Free energy of the spin-½ Heisenberg antiferromagnet in a field on the stacked square–octagon lattice at T = 3

The infinite stacked square–octagon lattice has sites A, B, C and D in each cell (x,y,z). The bonds are A–A(0,0,1), A–B, A–C, A–D(0,−1,0), B–B(0,0,1), B–C(−1,0,0), B–D, C–C(0,0,1), C–D, D–D(0,0,1) and their translates, where a bare letter means cell 0. Each site has Pauli matrices σ = (X, Y, Z), and H is the sum of σᵢ·σⱼ over bonds and −4 Zᵢ over sites. Bound f = −T ln tr e^(−H/T) per site.

Bounds are rounded outwards (lower ones down, upper ones up). Gaps and their scale Δ come from the printed numbers, and Δ is rounded up.

Cover the lattice with copies of a tile of N sites. The product of their Gibbs states gives Nf ≤ −T ln tr e^(−H_tile/T) + ⟨cut bonds⟩ (Gibbs–Bogoliubov).

The tile 1 = A, 2 = B, 3 = C, 4 = D has these levels, with Sᶻ = ΣZᵢ/2.
total spin 0: −8, 0
total spin 1: −4, 0 (×2)
total spin 2: 4
These are without the field, which adds −8 Sᶻ.
The trace is 2e^(4) + 3e^(8/3) + 2e^(4/3) + 3 + 2e^(−4/3) + … ≈ 163.65, and the cut bonds add 2.1506, so f ≤ −3.2856.

These are the bounds from the most compact tiles found, with times that leave out that search.
N | bonds kept | f ≤ | time
4 | 4 of 10 | −3.2856 | 0.02 s
8 | 12 of 20 | −3.6011 | 0.03 s
12 | 20 of 30 | −3.6727 | 2 s

Now order the sites by z, then y, then x, then letter. Give each a shield, a few earlier sites, and let h be its bonds to earlier sites plus its field. By strong subadditivity, f is at least the mean over sites of ⟨h⟩ − T[S(site and shield) − S(shield)]. Each term alone is at least −T ln λmax(R), where R is e^(−h/T) traced over the site.
A has the earlier neighbours D(0,−1,0), A(0,0,−1), and R has eigenvalues 3.004, 4.057, 5.619, 9.005. Its shield then grows by C(−1,0,0), C(0,0,−1), B(0,0,−1).
B has the earlier neighbours A, C(−1,0,0), B(0,0,−1), and R has eigenvalues 2.995, 3.343 (×2), 5.591, 6.075 (×2), 8.952, 13.22. Its shield then grows by D(0,0,−1), A(0,1,−1).
C has the earlier neighbours A, C(0,0,−1), and R has eigenvalues 3.004, 4.057, 5.619, 9.005. Its shield then grows by B, B(1,0,−1), D(0,0,−1).
D has the earlier neighbours C, B, D(0,0,−1), and R has eigenvalues 2.995, 3.343 (×2), 5.591, 6.075 (×2), 8.952, 13.22. Its shield then grows by A(0,1,−1), C(0,1,−1).
So −(3/4) ln(9.005 × 13.22 × 9.005 × 13.22) gives f ≥ −7.17. The Markov entropy decomposition instead minimizes that mean over density matrices that agree wherever their images under H's symmetries overlap, with shields grown to k sites. Its gap to the best tiling's f ≤ −3.6727 is given relative to Δ = 2.13, the most that the best lower bound lets f lie below −T ln 2.
k | unknown averages | f ≥ | gap/Δ | time
2 | 56 | −4.5235 | 40% | 0.3 s
3 | 104 | −4.4136 | 35% | 0.4 s
4 | 379 | −4.2700 | 28% | 2 s
5 | 1630 | −4.2029 | 25% | 13 s

These are some uncertified averages in the density matrices that attain those bounds.
average | k = 2 | k = 3 | k = 5
⟨XX⟩ on A, A(0,0,1) | −0.433 | −0.427 | −0.375
⟨ZZ⟩ on A, A(0,0,1) | −0.215 | −0.199 | −0.153
⟨XX⟩ on A, B | −0.433 | −0.406 | −0.377
⟨ZZ⟩ on A, B | −0.216 | −0.192 | −0.145
⟨XX⟩ on A, D(0,−1,0) | −0.432 | −0.416 | −0.384
⟨ZZ⟩ on A, D(0,−1,0) | −0.215 | −0.191 | −0.150
⟨Z⟩ on A | 0.288 | 0.295 | 0.311
⟨ZZ⟩ on A, C(−1,0,0) | 0.210 | 0.168 | 0.164
⟨ZZ⟩ on D(0,−1,0), A(0,0,−1) | 0.206 | 0.199 | 0.176

With translations as the only lattice symmetry, k = 3 gives −4.4266. For comparison, the high-temperature series −T ln 2 − (47/4)T⁻¹ + (75/2)T⁻² − (2239/24)T⁻³ is no bound. It is set beside the bounds on f here.
T | k = 3 ≥ | tiles ≤ | series
12 | −9.182 | −8.982 | −9.091
6 | −5.628 | −5.235 | −5.507
3 | −4.414 | −3.672 | −5.285
3/2 | −4.344 | −3.183 | −19.848
3/4 | −4.501 | −3.089 | −170.656